Bazley against Temple for masses 3, 1 and ∞ and charges −1/2, −1 and 2

In the 3D continuum (ħ = 1), three particles with masses 3, 1 and ∞ and charges −1/2, −1 and 2 have
H = p₁²/6 + p₂²/2 + 1/(2r₁₂) − 1/r₁₃ − 2/r₂₃.
E is the bottom of the spectrum, with particle 3 fixed.

Final and intermediate bounds are rounded outwards (lower ones down, upper ones up). Gaps come from the printed bounds.

1. Bazley's projection. Without 1/(2r₁₂) the ground state is exp(−3r₁₃ − 2r₂₃), at −3/2 − 2 = −7/2, and the next level is 9/8 higher. That alone gives E ≥ −3.5. The bare ground state has ⟨r₁₂⟩ = 3/6 + 3/4 − (3·3² + 7·3·2 + 3·2²)/(2·5³) = 0.926, so by Cauchy–Schwarz 1/(2r₁₂) is at least (1/2)/0.926 times its projector. That lifts this one state and leaves the next level where it is.
E ≥ −7/2 + min((1/2)/0.926, 9/8) = −2741/926 ≥ −2.9601. It also shows that H's second level is at least −2.375.

2. Unscreened exponents. For ψ = exp(−3r₁₃ − 2r₂₃),
Hψ/ψ = −3.5 + 1/(2r₁₂).
1/r₁₃ has mean and standard deviation 3, and 1/r₂₃ has 2, independently. Particle 2's cloud has the potential 1/r − (2 + 1/r)e^(−4r), and ⟨1/r₁₂²⟩ = ∫k dk/((1 + k²/36)(1 + k²/16))².
⟨1/r₁₂⟩ = 3·2·(3² + 3·3·2 + 2²)/5³ = 1.488
⟨1/r₁₂²⟩ = 2·6²·13/5² − 8·6⁴·ln(3/2)/5³ ≈ 3.80910, so Var(1/r₁₂) ≈ 1.5950
⟨1/(r₁₂r₁₃)⟩ = 3²·2·7/5² = 5.04, so their covariance is about 0.576
⟨1/(r₁₂r₂₃)⟩ = 2²·3·8/5² = 3.84, so their covariance is about 0.864
H's mean is −3.5 + (1/2)·1.488, or −2.756, so E ≤ −2.756. Its variance, about (1/4)·1.5950, is at most 0.3988.
Temple's inequality, mean − variance/(second level − mean), gives E ≥ −2.756 − 0.3988/(2.756 − 2.375) ≥ −3.8028.

3. Screened exponents. For ψ = exp(−2.7r₁₃ − 1.8r₂₃),
Hψ/ψ = −2.835 − 0.1/r₁₃ − 0.2/r₂₃ + 1/(2r₁₂).
1/r₁₃ has mean and standard deviation 2.7, and 1/r₂₃ has 1.8, independently.
⟨1/r₁₂⟩ = 2.7·1.8·(2.7² + 3·2.7·1.8 + 1.8²)/4.5³ = 1.3392
⟨1/r₁₂²⟩ = 2·4.86²·10.53/4.05² − 8·4.86⁴·ln(2.7/1.8)/4.05³ ≈ 3.08537, so Var(1/r₁₂) ≈ 1.2919
⟨1/(r₁₂r₁₃)⟩ = 2.7²·1.8·6.3/4.5² = 4.0824, so their covariance is about 0.46656
⟨1/(r₁₂r₂₃)⟩ = 1.8²·2.7·7.2/4.5² = 3.1104, so their covariance is about 0.69984
H's mean is −2.835 − 0.1·2.7 − 0.2·1.8 + (1/2)·1.3392, or −2.7954, so E ≤ −2.7954. Its variance, about (0.1·2.7)² + (0.2·1.8)² + (1/4)·1.2919 − 0.1·0.46656 − 0.2·0.69984, is at most 0.3389.
Temple's inequality gives E ≥ −2.7954 − 0.3389/(2.7954 − 2.375) ≥ −3.6016.

4. Retuned exponents, aimed at Temple's bound. For ψ = exp(−2.87r₁₃ − 1.85r₂₃),
Hψ/ψ = −46261/15000 − 13/(300r₁₃) − 0.15/r₂₃ + 1/(2r₁₂).
1/r₁₃ has mean and standard deviation 2.87, and 1/r₂₃ has 1.85, independently.
⟨1/r₁₂⟩ = 2.87·1.85·(2.87² + 3·2.87·1.85 + 1.85²)/4.72³ ≈ 1.392984
⟨1/r₁₂²⟩ = 2·5.3095²·11.6594/4.8144² − 8·5.3095⁴·ln(2.87/1.85)/4.8144³ ≈ 3.342634, so Var(1/r₁₂) ≈ 1.4022
⟨1/(r₁₂r₁₃)⟩ = 2.87²·1.85·6.57/4.72² ≈ 4.493833, so their covariance is about 0.49597
⟨1/(r₁₂r₂₃)⟩ = 1.85²·2.87·7.59/4.72² ≈ 3.346441, so their covariance is about 0.76942
H's mean is −46261/15000 − (13/300)·2.87 − 0.15·1.85 + (1/2)·1.392984, between −2.7895 and −2.7894, so E ≤ −2.7894. Its variance, about ((13/300)·2.87)² + (0.15·1.85)² + (1/4)·1.4022 − (13/300)·0.49597 − 0.15·0.76942, is at most 0.3062.
Temple's inequality gives E ≥ −2.7895 − 0.3062/(2.7894 − 2.375) ≥ −3.5284.

Result: −2.9601 ≤ E ≤ −2.7954. Relative to the trial state's total binding, 2.7954, the gaps are 25.2% (no repulsion), 5.9% (Bazley), 36.0% (Temple, unscreened exponents), 28.8% (Temple, screened exponents) and 26.2% (Temple, retuned exponents). A large basis gives −2.8171 (uncertified), 0.143 above the lower bound and 0.0217 below the upper. By Eckart's inequality, the ground state's weight in exp(−2.7r₁₃ − 1.8r₂₃) is at least (2.7954 − 2.375)/(2.9601 − 2.375) ≥ 0.71.

Second case. Three particles with masses 3, 1 and ∞ and charges −3/4, −1 and 2 have
H = p₁²/6 + p₂²/2 + 3/(4r₁₂) − 3/(2r₁₃) − 2/r₂₃.

1. Bazley's projection. Without 3/(4r₁₂) the ground state is exp(−9r₁₃/2 − 2r₂₃), at −27/8 − 2 = −43/8, and the next level is 3/2 higher. That alone gives E ≥ −5.375. The bare ground state has ⟨r₁₂⟩ = 3/9 + 3/4 − (3·(9/2)² + 7·(9/2)·2 + 3·2²)/(2·(13/2)³) ≤ 0.8362, so by Cauchy–Schwarz 3/(4r₁₂) is at least (3/4)/0.8362 times its projector.
E ≥ −43/8 + min((3/4)/0.8362, 3/2) ≥ −4.479. It also shows that H's second level is at least −3.875.

2. Unscreened exponents. For ψ = exp(−4.5r₁₃ − 2r₂₃),
Hψ/ψ = −5.375 + 3/(4r₁₂).
1/r₁₃ has mean and standard deviation 4.5, and 1/r₂₃ has 2, independently. Particle 2's cloud has the potential 1/r − (2 + 1/r)e^(−4r), and ⟨1/r₁₂²⟩ = ∫k dk/((1 + k²/81)(1 + k²/16))².
⟨1/r₁₂⟩ = 4.5·2·(4.5² + 3·4.5·2 + 2²)/6.5³ ≈ 1.67956304
⟨1/r₁₂²⟩ = 2·9²·24.25/16.25² − 8·9⁴·ln(4.5/2)/16.25³ ≈ 4.95780525, so Var(1/r₁₂) ≈ 2.13687
⟨1/(r₁₂r₁₃)⟩ = 4.5²·2·8.5/6.5² ≈ 8.14792899, so their covariance is about 0.589895
⟨1/(r₁₂r₂₃)⟩ = 2²·4.5·11/6.5² ≈ 4.68639053, so their covariance is about 1.32726
H's mean is −5.375 + (3/4)·1.67956304, between −4.116 and −4.115, so E ≤ −4.115. Its variance, about (9/16)·2.13687, is at most 1.202.
Temple's inequality, mean − variance/(second level − mean), gives E ≥ −4.116 − 1.202/(4.115 − 3.875) ≥ −9.125.

3. Screened exponents. For ψ = exp(−4.4r₁₃ − 1.4r₂₃),
Hψ/ψ = −631/150 − 1/(30r₁₃) − 0.6/r₂₃ + 3/(4r₁₂).
1/r₁₃ has mean and standard deviation 4.4, and 1/r₂₃ has 1.4, independently.
⟨1/r₁₂⟩ = 4.4·1.4·(4.4² + 3·4.4·1.4 + 1.4²)/5.8³ ≈ 1.25655
⟨1/r₁₂²⟩ = 2·6.16²·21.32/17.4² − 8·6.16⁴·ln(4.4/1.4)/17.4³ ≈ 2.84025, so Var(1/r₁₂) ≈ 1.2613
⟨1/(r₁₂r₁₃)⟩ = 4.4²·1.4·7.2/5.8² ≈ 5.80109, so their covariance is about 0.27227
⟨1/(r₁₂r₂₃)⟩ = 1.4²·4.4·10.2/5.8² ≈ 2.61489, so their covariance is about 0.85572
H's mean is −631/150 − (1/30)·4.4 − 0.6·1.4 + (3/4)·1.25655, between −4.251 and −4.250, so E ≤ −4.250. Its variance, about ((1/30)·4.4)² + (0.6·1.4)² + (9/16)·1.2613 − 0.05·0.27227 − 0.9·0.85572, is at most 0.6529.
Temple's inequality gives E ≥ −4.251 − 0.6529/(4.250 − 3.875) ≥ −5.993.

Result: −4.479 ≤ E ≤ −4.250. Relative to the trial state's total binding, 4.250, the gaps are 26.5% (no repulsion), 5.4% (Bazley), 115% (Temple, unscreened exponents) and 41.0% (Temple, screened exponents). A large basis gives −4.276 (uncertified). By Eckart's inequality, the ground state's weight in exp(−4.4r₁₃ − 1.4r₂₃) is at least (4.250 − 3.875)/(4.479 − 3.875) ≥ 0.62.